Temple's bound for Li₂H₄⁹⁺ as an evenly spaced chain

Nuclei 1–6, of charges 1, 1, 3, 3, 1, 1, are fixed on the z axis at 0, 0.5, 1, 1.5, 2 and 2.5. An electron in ℝ³, at distances r₁, …, r₆ from them, has H = −½Δ − 1/r₁ − 1/r₂ − 3/r₃ − 3/r₄ − 1/r₅ − 1/r₆ in atomic units. We enclose its ground energy E from a trial function's mean ⟨H⟩ and variance σ².

Bounds are rounded outwards (lower ones down, upper ones up), and gaps come from the printed numbers. Each basis's ⟨H⟩ and Eckart's numerator are rounded up, and ρ and Eckart's denominator down.

The point group D∞h makes the sites within {1,6}, {2,5} and {3,4} equivalent. The distances, which the sums use unrounded, are
site | to 1 | to 2 | to 3 | to 4 | to 5 | to 6 | others' charge/distance, summed | ⟨H⟩ in its 1s orbital
1 | 0 | 0.5 | 1 | 1.5 | 2 | 2.5 | 7.90 | −6.20
2 | 0.5 | 0 | 0.5 | 1 | 1.5 | 2 | 12.2 | −7.33
3 | 1 | 0.5 | 0 | 0.5 | 1 | 1.5 | 10.7 | −14.2

The ground state has no node, so the group leaves it unchanged, and all trial functions below are invariant too. If ρ is at most the next level of that symmetry, then ⟨(H−E)(H−ρ)⟩ ≥ 0, so E ≥ ⟨H⟩ − σ²/(ρ − ⟨H⟩) once ⟨H⟩ < ρ. Birman–Schwinger with N Sturmian shells on each of the 6 sites and a bounded tail certifies these floors under the first three such levels:
N | lowest | second | third | time
2 | −17.8 | −9.95 | −7.73 | 20 ms
4 | −16.1 | −7.88 | −5.89 | 10 ms
6 | −15.8 | −7.60 | −5.67 | 20 ms
8 | −15.8 | −7.54 | −5.63 | 30 ms
12 | −15.7 | −7.51 | −5.60 | 80 ms
20 | −15.69 | −7.503 | −5.594 | 0.4 s
So take ρ = −7.51.

As a first trial function u, add up
e^(−1.2rᵢ²) + 10e^(−6rᵢ²) + 6e^(−40rᵢ²) for i = 3,4.
With T = −½Δ and V = T − H, normalized u has ⟨T⟩ = 6.49, ⟨V⟩ = 22.06, ‖Tu‖² = 126.7, 2⟨Tu,Vu⟩ = 460.3 and ⟨V²⟩ = 606.8. So ⟨H⟩ is in [−15.58, −15.57] and σ² = ‖Hu‖² − ⟨H⟩² ≈ 126.7 − 460.3 + 606.8 − 242.5, from unrounded integrals, is at most 30.8, which gives E ≥ −15.58 − 30.8/8.06 ≥ −19.5.

Now give each site Gaussians with exponents 0.3×2.5ʲ, j = 0–31 for s, 1–10 for p, 1–6 for d and 2–4 for f, and keep their combinations of that symmetry; the interval integrals take 9.0 s. Temple uses the Ritz vector, and Lehmann's bound is Temple's maximized over the basis, which grows in j or in angular momentum, whichever gives the smaller σ². The split is the percentage of σ² within 0.03 of a site, from 0.03 to 0.3, and beyond 0.3 (uncertified).
basis | size | ⟨H⟩ | σ² ≤ | split | Temple | Lehmann | its gap/(−E)
s, j≤3 | 12 | −15.12 | 44.8 | 35/55/10 | −21.1 | −17.4 | 15%
s, j≤6 | 21 | −15.63 | 24.8 | 81/17/2 | −18.7 | −16.7 | 6.8%
s, j≤10 | 33 | −15.645 | 5.75 | 77/18/5 | −16.36 | −15.99 | 2.2%
s, j≤15 | 48 | −15.6459 | 1.78 | 29/55/16 | −15.865 | −15.738 | 0.59%
sp, j≤15 | 78 | −15.6786 | 0.573 | 83/13/4 | −15.749 | −15.719 | 0.26%
sp, j≤20 | 93 | −15.6786 | 0.146 | 35/51/14 | −15.697 | −15.693 | 0.092%
spd, j≤20 | 111 | −15.67955 | 0.0505 | 95/4/1 | −15.6858 | −15.6852 | 0.036%
spd, j≤25 | 126 | −15.679558 | 0.00730 | 68/27/5 | −15.68046 | −15.68039 | 0.0053%
spd, j≤31 | 144 | −15.679558 | 0.00276 | 16/72/12 | −15.67990 | −15.67985 | 0.0019%
spdf, j≤31 | 153 | −15.679561 | 0.00182 | 21/60/19 | −15.67979 | −15.67977 | 0.0013%
In the last row Temple's bound is 0.00182/8.17 ≈ 0.00022 under ⟨H⟩, and beats the Sturmian floor −15.69.

Raising the top exponent from 2.7×10⁷ to 2.7×10⁹ divides σ² by 6.9 and lifts Temple's bound by 0.0053, while the unrounded ⟨H⟩ moves by less than 10⁻⁹. A missing cusp costs variance in proportion to (charge × ψ)² at the site. The best ψ has |ψ| = 0.062 at {1,6}, |ψ| = 0.47 at {2,5} and |ψ| = 2.8 at {3,4}, which, counting every site, predicts shares of <1%, <1% and 100%; within 0.03 of the sites, the row spd, j≤20 has <1%, <1% and 100%. In the row s, j≤15, Lehmann's vector cuts Temple's error, measured from −15.679561, 3.2-fold although only 72% of it is the wanted state; 28% is the last row's second Ritz state, at −7.50.

Leaving out some of the 153 functions moves the two unrounded bounds as follows:
left out | ⟨H⟩ rises by | Lehmann falls by
j>10 | 6.0×10⁻⁵ | 0.14
exponents up to 0.75 | 3.2×10⁻⁵ | 3.7×10⁻⁵
p | 0.0085 | 0.0045
d | 0.00068 | 0.0067
f | 3.3×10⁻⁶ | 8.1×10⁻⁵
those on {1,6} | 2.6×10⁻⁵ | 8.4×10⁻⁵
those on {2,5} | 0.0016 | 0.0038
those on {3,4} | 0.46 | 0.57

With ρ = −9.95 from N = 2, Temple's last gap would be 0.00032 in place of 0.00022. Ignoring symmetry, ρ couldn't exceed the first excited level, about −10.71 (uncertified), which would widen the gap at least 1.6-fold. Lehmann's method with two levels under ρ = −5.6 gives E ≥ −15.67973. Its floor for the second level of this symmetry, with the second Ritz value, puts that level in [−7.50073, −7.50041], which is [8.17883, 8.17932] above E. By Eckart's inequality, at most (⟨H⟩ − E)/(ρ − E) ≤ 0.00017/8.16 ≤ 2.1×10⁻⁵ of the last Ritz vector's squared norm lies outside the true state. Altogether −15.67973 ≤ E ≤ −15.679561.